Onsager's bound for 180 line charges in a round harmonic trap

180 classical line charges (or point vortices) move in a plane, each of charge q = 1. A pair at distance r has the energy −qq′ ln r, and the trap gives each particle ρ²/2, where ρ is its distance from the centre. Enclose the lowest energy E₀.

Bounds are rounded outwards (lower ones down, upper ones up). Gaps come from the printed bounds.

Onsager's idea is to smear each charge over a disc of radius a. By Newton's theorem that can only lower the repulsions, and it adds the self-energy q²(1/8 − ½ ln a). The result is a charged fluid, whose energy is convex in its density, so it can't lie below the fluid's equilibrium.

The fluid. A layer that encloses the charge y balances at ρ² = y, and adds (y/2)(1 − ln y) per unit charge, whose integral is y²(3/8 − ¼ ln y). Here y runs from 0 to 180, so ρ runs from 0 to 13.4164 and the energy is −29912.9505.

Smearing also raises a particle's trap energy by (1/4)qa². The two costs are least at a² = q, when the disc has the fluid's density, and then total q²(3/8 − ½ ln a). So a = 1, and with the unrounded a each particle costs 0.375. Subtracting 67.5000 gives E₀ ≥ −29980.451.

The best of 175 numerical descents gives −29980.451 ≤ E₀ ≤ −29979.854. Its particles lie at these ρ:
fluid | crystal | 2a | median distance to the nearest particle
0.00–13.42 | 180 at 1.09–12.67 | 2.00 | 1.78

Overlapping discs account for 15.2% of the gap (uncertified, from unrounded values): 390 pairs within 2.00, the closest at 1.69. The rest is the smeared crystal's energy above the fluid's. Relative to Σq² = 180, the gap is 0.33%. Other shapes, each at its best size, do no better:
smearing | lower bound | gap
hollow rings | −29989.15 | 5.2%
Gaussian clouds | −29983.93 | 2.3%